Is there a gap in a qutrit chain with the moves 01 ↔ 02, 11 ↔ 12 and 21 ↔ 22?

Each site of an infinite chain has the states |0⟩, |1⟩, |2⟩, and H = Σhᵢ, where hᵢ acts on 2 consecutive sites as P₁ + P₂ + P₃, with orthogonal projectors on
P₁: 2|01⟩ − |02⟩
P₂: 3|11⟩ − |12⟩
P₃: 2|21⟩ − 3|22⟩
Bound Δ, the infimum of the positive spectrum over all finite defects and domain walls between zero-energy states.

All bounds are rounded outwards (lower ones down, upper ones up). The percentage width comes from the printed bounds, as does the percentage after “at least”, which is rounded down.

The moves conserve the count N(1) + N(2). Up to period 3, the repeating pattern on which no term acts is 0.

Upper bounds. H maps a finite defect in such patterns only to other shapes and positions of it, and any positive level among these is at least Δ. A search of hundreds of defects for low levels gave these examples:
- …000 1 000… and …000 2 000… form a closed class, which stays in place. On it 5H = [[4,−2], [−2,1]]. Here there is 1 zero mode, and the next level is 1.
- …000 11 000…, …000 21 000…, …000 12 000… and …000 22 000… form a closed class, which stays in place. On it 130H = [[221,−52,−39,0], [−52,66,0,−60], [−39,0,117,−52], [0,−60,−52,116]]. Here the lowest level is at most 0.0327685, a root of 1625x⁴ − 6500x³ + 8125x² − 3250x + 98.

On 3 sites, h₁+h₂ splits the strings on which it acts into connected classes:
001 002 (and 5 more with this spectrum): [[4,−2], [−2,1]]/5, eigenvalues 0, 1
011 012 021 022: [[221,−39,−52,0], [−39,117,0,−52], [−52,0,66,−60], [0,−52,−60,116]]/130, characteristic polynomial 1625x⁴ − 6500x³ + 8125x² − 3250x + 98, eigenvalues 0.0328, 0.746, 1.25, 1.97
111 112 121 122: [[234,−39,−39,0], [−39,130,0,−39], [−39,0,53,−60], [0,−39,−60,103]]/130, characteristic polynomial 13000x⁴ − 52000x³ + 65000x² − 26000x + 441, eigenvalues 0.0177, 0.812, 1.19, 1.98
211 212 221 222: [[157,−39,−60,0], [−39,53,0,−60], [−60,0,130,−60], [0,−60,−60,180]]/130, characteristic polynomial 10985x⁴ − 43940x³ + 54925x² − 21970x + 882, eigenvalues 0.0450, 0.703, 1.30, 1.95

Lower bounds. Let εₘ be the least nonzero level of m consecutive terms with open ends. Terms more than 1 apart commute, so their products are ≥ 0, and ‖h‖ ≤ 1. Squaring the block and adding its translates, as Knabe did, then gives Δ ≥ (mεₘ − 1)/(m − 1), which no length below makes positive. More flexibly, a semidefinite program makes Σᵢⱼhᵢhⱼ/(m − |i − j|) − γΣhᵢ/m + Y⊗1 − 1⊗Y ≥ 0 on the block, where Y acts on the excited states of m − 1 terms, within each class of strings that they connect. Over all translates Y cancels and only distant products are missing, so H² ≥ γH and Δ ≥ γ.
m | largest matrix | εₘ ≥ | in the class of | unknowns in Y | γ | seconds
2 | 4 | 0.0177 | 111 | 3 | fails (≈ −0.96) | 0.02
3 | 8 | 0.0177 | 1110 | 36 | 0.0327684 | 0.08
4 | 16 | 0.0177 | 11100 | – | not run | 0.03
5 | 32 | 0.0177 | 111000 | – | not run | 0.07
6 | 64 | 0.0177 | 1110000 | – | not run | 0.2
7 | 128 | 0.0177 | 11100000 | – | not run | 0.5

What mattered at m = 3. Each version of that inequality is limited by a worst block state (uncertified), whose products at distance 0, 1, … add up to about the best γ, in units of its energy. With Y = 0 it has 50, 50, ≈0% of its energy on successive terms, whereas Y forces equal shares.
version | % of its energy in the leading parts of h | products by distance | γ
Y = 0 | P₂: 97, P₃: 3 | 1.000, −1.473, ≈0 | none
no products beyond distance 1 | P₁: 50, P₂: 42, P₃: 8 | 1.0000, −0.9672 | 0.0327684
full | P₁: 50, P₂: 42, P₃: 8 | 1.0000, −0.9672, ≈0 | 0.0327684

So 0.0327684 ≤ Δ ≤ 0.0327685, a width of under 0.001% of the upper bound. The level ε₇ ≤ 0.0178, with 50, 50, ≈0, ≈0, ≈0, ≈0, ≈0% of its energy on successive terms (averaged over its degenerate states), lies at least 45% below Δ: the ends put it inside the bulk gap.